Handy–Bessis bounds for the potential −30x⁴ on −1 < x < 1

A particle is held in −1 < x < 1 by hard walls, where ψ = 0. It has H = p² + V, with V = −30x⁴ and ħ = 2m = 1. Bound the lowest level, E₀.

Bounds, including derived ones, are rounded outwards (lower ones down, upper ones up). Widths and widening factors come from the printed numbers.

The lowest state has no node, so μₜ = ∫xᵗψ dx are the moments of a positive measure. For a test function h, (H − E)h = R with
  R = −h″ + (−30x⁴ − E)h.
At E = E₀, ∫Rψ dx = −σh(−1) − σh(1), where σ = |ψ′| at x = 1. Taking h = xᵗ for even t gives
  −30μₜ₊₄ − Eμₜ − t(t − 1)μₜ₋₂ + 2σ = 0
With μ₀ = 1, in terms of E, μ₂ and μ₄,
  σ = 0.5E + 15μ₄
  μ₆ = (−2 + E − Eμ₂ + 30μ₄)/30
  μ₈ = (E − 12μ₂ + 30μ₄ − Eμ₄)/30
  μ₁₀ = (32E − E² + E²μ₂ − 30Eμ₄)/900
  μ₁₂ = (112 − 26E − E² + 68Eμ₂ − 780μ₄ − 30Eμ₄ + E²μ₄)/900

Their Hankel matrix must be positive, also when weighted by 1 − x². For instance,
  μ₂μ₆ − μ₄² = (−2μ₂ + Eμ₂ − Eμ₂² + 30μ₂μ₄ − 30μ₄²)/30 ≥ 0
  μ₄μ₈ − μ₆² = (−4 + 4E − E² − 4Eμ₂ + 2E²μ₂ + 120μ₄ − 30Eμ₄ − E²μ₂² − 360μ₂μ₄ + 60Eμ₂μ₄ − 30Eμ₄²)/900 ≥ 0
Where that fails, some h has R > 0 and is not negative at a wall, which the integral above forbids at E₀. At E = 0,
  h = −x⁴ − 0.06x² + 1.07
  h″ = −12x² − 0.12
  R = 30x⁸ + 1.8x⁶ − 32.1x⁴ + 12x² + 0.12
R is positive for −1 < x < 1, with minimum 0.028 at x ≈ ±0.762. As h > 0 too, the local energy E + R/h exceeds E, and E₀ > 0 (Barta).
At E = 0.74,
  h = x⁸ − 2x⁶ + 0.2x⁴ − 0.54x² + 1.342
  h″ = 56x⁶ − 60x⁴ + 2.4x² − 1.08
  R = −30x¹² + 60x¹⁰ − 6.74x⁸ − 38.32x⁶ + 19.592x⁴ − 2.0004x² + 0.08692
R is positive for −1 < x < 1, with minimum 0.029 at x ≈ ±0.250. Also h > 0, so E₀ > 0.74.
At E = 3,
  h = −x⁴ + 4x² − 2.9
  h″ = −12x² + 8
  R = 30x⁸ − 120x⁶ + 90x⁴ + 0.7
R is positive for −1 < x < 1, with minimum 0.70 at x = 0. Here h(1) = 0.1, and h changes sign at x ≈ ±0.975. Kept only where h < 0, so that hR < 0, the test function is a trial state of energy below E, so E₀ < 3.
At E = 1,
  h = −x⁸ + 1.95x⁶ − 0.33x⁴ + 0.6x² − 1.219
  h″ = −56x⁶ + 58.5x⁴ − 3.96x² + 1.2
  R = 30x¹² − 58.5x¹⁰ + 10.9x⁸ + 36.05x⁶ − 21.6x⁴ + 3.36x² + 0.019
R is positive for −1 < x < 1, with minimum 0.0058 at x ≈ ±0.598. Here h(1) = 0.001, and h changes sign just inside the walls, so E₀ < 1.
The table has the best bounds found as more moments are used, each with an exactly checked h. Diagonalization guides the search for E. The interval's width is relative to the first excitation energy, E₁ − E₀ ≈ 5.05.

moments up to | largest parity block | E₀ | width | seconds
x⁴ | 2 | ≥ −30.3 | — | 0.05
x⁶ | 2 | ≥ −9.3 | — | 0.06
x⁸ | 3 | [0.1, 2.5] | 0.48 | 0.05
x¹⁰ | 3 | [0.3, 1.9] | 0.32 | 0.05
x¹² | 4 | [0.78, 0.98] | 0.040 | 0.07
x¹⁴ | 4 | [0.853, 0.881] | 0.0055 | 0.07
x¹⁶ | 5 | [0.863, 0.879] | 0.0032 | 0.07
x²⁰ | 6 | [0.87237, 0.87253] | 3.2×10⁻⁵ | 0.09
x²⁴ | 7 | [0.87243367, 0.8724348] | 2.2×10⁻⁷ | 0.1

With moments up to x¹²: leaving out the matrix weighted by 1 − x² widens the interval to [0.3, 0.99], by a factor of 3.5.

E₀ is concave in the coefficient of x⁴ in V, with slope ⟨x⁴⟩. The same method gives E₀ ≥ 0.7320465 at −32 and E₀ ≥ 1.0074731 at −28. The chords to E₀ ≤ 0.8724348 at −30 put ⟨x⁴⟩ in [0.0675, 0.0702], and diagonalization gives 0.0688.

Let E* be the lowest level for odd states. With test functions x h,
  R = −h″ − 2x⁻¹h′ + (−30x⁴ − E)h
  −30μₜ₊₄ − Eμₜ − t(t + 1)μₜ₋₂ + 2σ = 0
  σ = 0.5E + 15μ₄
  μ₆ = (−6 + E − Eμ₂ + 30μ₄)/30
  μ₈ = (E − 20μ₂ + 30μ₄ − Eμ₄)/30
At E = 5.8,
  h = x⁸ − 1.7x⁶ + 0.65x⁴ − 2.3x² + 2.351
  h′ = 8x⁷ − 10.2x⁵ + 2.6x³ − 4.6x
  h″ = 56x⁶ − 51x⁴ + 7.8x² − 4.6
  R = −30x¹² + 51x¹⁰ − 25.3x⁸ + 6.86x⁶ − 2.9x⁴ + 0.34x² + 0.1642
R is positive for −1 < x < 1, with minimum 0.0073 at x ≈ ±0.688. Also h > 0, so E* > 5.8.
At E = 5.97,
  h = −x⁸ + 1.65x⁶ − 0.62x⁴ + 2.2x² − 2.2297
  h′ = −8x⁷ + 9.9x⁵ − 2.48x³ + 4.4x
  h″ = −56x⁶ + 49.5x⁴ − 7.44x² + 4.4
  R = 30x¹² − 49.5x¹⁰ + 24.57x⁸ − 3.8505x⁶ + 1.2924x⁴ − 0.734x² + 0.111309
R is positive for −1 < x < 1, with minimum 0.0027 at x ≈ ±0.520. Here h(1) = 0.0003, and h changes sign just inside the walls, so E* < 5.97.
Moments up to x²⁴ put E* in [5.9259739, 5.9259758], and E* − E₀ in [5.05353910, 5.05354213].